Six quantum particles joined as a network of 11 bonds: bounds from springs

Six distinguishable particles of mass 1, except that numbers 1, 3, 4 and 5 have mass 2, move in the three-dimensional continuum at zero total momentum. They are bonded along 12, 13, 14, 15, 23, 24, 25, 26, 34, 35, 45, and H = Σpᵢ²/2mᵢ + Σ_bonds v(r), with ħ = 1. Bound the ground-state energy E for v = −1/r and v = r⁴.

Bounds are rounded outwards (lower ones down, upper ones up), and the constants in their formulas in the safe direction. Percentages come from the printed numbers.

If the kinetic energy is at least Σap², with each p conjugate to its bond, then E is at least the sum of the lowest levels e(a) of ap² + v. The naive split divides each particle's 1/2m equally among its bonds. Any springs kr²/2 on the bonds give a split that wastes nothing: if their ground state has ⟨r²⟩ = (3/2)D on a bond, then a = kD²/2 and p = Σₗ⟨rₗ·r⟩pₗ/⟨r²⟩ (optimized Hall–Post). In the tables D, a and e are rounded down in turn, and sums count each bond of a row. For k = 1 the normal modes' z = ω² solve (2z − 5)³(2z² − 13z + 10) = 0, and are 0.892, 2.50, 2.50, 2.50, 5.61, so Σω = ΣD ≈ 8.056.
bonds | naive a | D | a
12, 23, 24, 25 | 1/16 + 1/10 = 13/80 | 0.74556 | 0.27792
13, 14, 15, 34, 35, 45 | 1/16 + 1/16 = 1/8 | 0.63245 | 0.19999
26 | 1/10 + 1/2 = 3/5 | 1.27884 | 0.81771

For v = −1/r, scaling gives e(a) = −0.25/a. The best springs obey k ∝ 1/D^(3/2), solved by iteration (0.05 s) and rounded.
bond | naive e | e at k = 1 | tuned k | D | a | e
12 (×4) | −1.5385 | −0.8996 | 0.6 | 0.9286 | 0.2586 | −0.9668
13 (×6) | −2.0000 | −1.2501 | 1 | 0.6593 | 0.2173 | −1.1505
26 | −0.4167 | −0.3058 | 0.037 | 5.9329 | 0.6511 | −0.3840
Summing over bonds gives E ≥ −18.5707 (naive), −11.4048 (k = 1) and −11.1542 (tuned k). Parabolas α + 1.06 kr²/2 that touch v lie above it, so envelope theory gives Σα + (3/2)Σω ≤ −14.8460 + 9.6069 × √1.06, and E ≤ −4.9550. A Gaussian with variances sD has ⟨H⟩ ≤ 2.4018/s − 9.5349/√s, so E ≤ −9.4631 at s = 0.254. Write it as exp(−ρ²/4s). Any function of this hyperradius ρ sees at most −0.64048∇² − 35.045/ρ in 15 dimensions, the operator that reproduces those terms, so E ≤ −9.7834. A sum of 50 Gaussians reaches −10.2414 (8.2 s).
Thus −11.1542 ≤ E ≤ −10.2414. Relative to the best upper bound, the three splits fall short by 81%, 11% and 8.9%, and the envelope misses by 52%. Tuning the springs closes 22% of the gap left at k = 1.

For v = r⁴, scaling gives e(a) ≥ 3.79967 a^(2/3). The best springs obey k ∝ D, solved by iteration (0.04 s) and rounded.
bond | naive e | e at k = 1 | tuned k | D | a | e
12 (×4) | 1.131 | 1.6181 | 0.69 | 0.90517 | 0.28266 | 1.6365
13 (×6) | 0.949 | 1.2994 | 0.61 | 0.79936 | 0.19488 | 1.2771
26 | 2.703 | 3.3226 | 1 | 1.29887 | 0.84353 | 3.3921
Summing over bonds gives E ≥ 12.921 (naive), 17.5914 (k = 1) and 17.6007 (tuned k). Parabolas α + 3.95 kr²/2 that touch v lie below it, so envelope theory gives Σα + (3/2)Σω ≥ −5.010 + 10.084 × √3.95, and E ≥ 15.031. A Gaussian with variances sD has ⟨H⟩ ≤ 2.5211/s + 131.98 s², so E ≤ 17.824 at s = 0.212. Functions of its hyperradius see at most −0.67230∇² + 0.51757 ρ⁴ in 15 dimensions, so E ≤ 17.755. A sum of 50 Gaussians reaches 17.686 (3.2 s).
Thus 17.6007 ≤ E ≤ 17.686. Relative to the best upper bound, the three splits fall short by 27%, 0.53% and 0.48%, and the envelope misses by 15%. Tuning the springs closes 10% of the gap left at k = 1.